Gap between bands −2 and −1 in the continuum model of graphene twisted by 1.25°, with a sublattice mass

Write wave vectors in the basis of two unit moiré reciprocal vectors, the second 60° anticlockwise of the first, so that G has integer entries and K = (1/3, 1/3). In one valley and in meV, layer 1 has 375 σ·p + 30 σz with p = k + G + K, and layer 2 has 375 σ·p + 10 σz with p = k + G − K. Tunnelling from 2 to 1 is T = Σ (90 + 120 σ·n) exp(iq·r), over q = (−1/3, −1/3), (2/3, −1/3), (−1/3, 2/3), where n is q's direction turned anticlockwise by 90°. Number the bands in order as …, −1, 1, …, continuing from the bare cones. Bound Δ = min E₋₁(k) − max E₋₂(k).

Bounds, including those on ‖W‖ and |k| below, are rounded outwards (lower ones down, upper ones up). Percentages and bounds on Δ come from the printed numbers.

T is 90 times one sum of three phases on its diagonal, and 120 times two others off it, and the three sums' squared sizes add up to 9. So W, which is all of H but the kinetic term, has ‖W‖ ≤ 3√(90² + 120²) + 30 ≤ 480.

H has no lowest level, so a truncated matrix A gives no bound by itself. In the window |E| < 150, and for |k| ≤ 0.578, an omitted wave keeps a margin d = 375(|G ± K| − 0.578) − 480 − 150. If every d is positive, the omitted block of H − E has an inverse between ±1/d, even while W is being switched on. So by the Schur complement, with N states kept, bands −2 and −1 lie between levels N/2 − 1 and N/2 of A − R and the same levels of A + R, where R = Σ W|p⟩⟨p|W/d over the omitted states. A bound counts only if it falls inside the window. Where a coarse search puts the edges:

states | least d | E₋₂ at Γ, in A | certified | E₋₁ at Γ, in A | certified
24 | 375(√(7/3) − 0.578) − 630 ≈ −274 | −47.57 | no bound | −17.95 | no bound
48 | 375(√(13/3) − 0.578) − 630 ≈ −66 | −45.82 | no bound | −16.96 | no bound
108 | 375(√(25/3) − 0.578) − 630 ≈ 236 | −45.735 | [−45.767, −45.702] | −16.935 | [−16.969, −16.901]
168 | 375(√(37/3) − 0.578) − 630 ≈ 470 | −45.735 | [−45.736, −45.734] | −16.935 | [−16.936, −16.934]

In A, E₋₂ is too low with 24 or 48 states, and E₋₁ is too low with 24 or 48 states. Threefold rotations leave 1/3 of the zone, a polygon with corners Γ = (0, 0), M′ = (1/2, −1/2), M = (0, 1/2), K′ = (2/3, −1/3) and K = (1/3, 1/3).

k | bare cones | E₋₂ | E₋₁
Γ | −217, −217 | [−45.8, −45.7] | [−17.0, −16.9]
M′ | −108, −108 | [−121.1, −121.0] | [−7.8, −7.7]
K | −217, 0 | [−119.4, −119.2] | [−6.7, −6.6]
K′ | −217, 0 | [−118.5, −118.3] | [−8.5, −8.4]

A is affine in k. On a triangle, the top Ritz value of A + R in the centre's states up to band −2 is convex, and so greatest at a corner. Six triangles give E₋₂ ≤ −13.1:

corners | top Ritz value there
Γ, M, (1/6, 1/6) | −14.6, −115.7, −80.2
Γ, (1/3, −1/6), K | −13.1, −56.9, −101.0
Γ, M′, (1/3, −1/6) | −14.6, −115.7, −79.7
(1/6, 1/6), M, K | −83.1, −115.3, −111.7
(1/3, −1/6), M′, K′ | −82.6, −115.1, −110.7
(1/3, −1/6), K′, K | −72.8, −100.7, −84.7

For E₋₁, add to A − R a large multiple of the projector on the centre's states up to band −2. By its rank, the least eigenvalue is still at most the level that bounds E₋₁. That is concave, and so least at a corner. Six triangles give E₋₁ ≥ −38.2:

corners | least eigenvalue there
Γ, M, (1/6, 1/6) | −36.9, −19.9, −11.3
Γ, (1/3, −1/6), K | −35.8, −27.2, −31.4
Γ, M′, (1/3, −1/6) | −36.9, −20.3, −12.4
(1/6, 1/6), M, K | −13.0, −14.4, −13.3
(1/3, −1/6), M′, K′ | −14.2, −14.9, −15.2
(1/3, −1/6), K′, K | −18.4, −25.3, −38.2

Conversely, E₋₂ ≥ −45.356 at about (0.039, 0), found by the bisection below, and E₋₁ ≤ −16.934 at Γ, so Δ ≤ 28.422. The slack is the distance to that, as a share of its size. Now bisect the worst cell repeatedly, each half keeping its parent's bound if that is better.

triangles | max E₋₂ ≤ | min E₋₁ ≥ | Δ ≥ | slack | time
6 + 6 | −13.1 | −38.2 | −25.1 | 188% | 0.6 s
24 + 24 | −43.4 | −21.4 | 22.0 | 23% | 2.8 s
100 + 100 | −45.322 | −16.936 | 28.386 | 0.13% | 12 s

So 28.386 ≤ Δ ≤ 28.422 meV. Discarding the cells whose bounds rule them out puts the maximum within 0.056 of (0.039, 0) and the minimum within 0.019 of Γ, up to symmetry.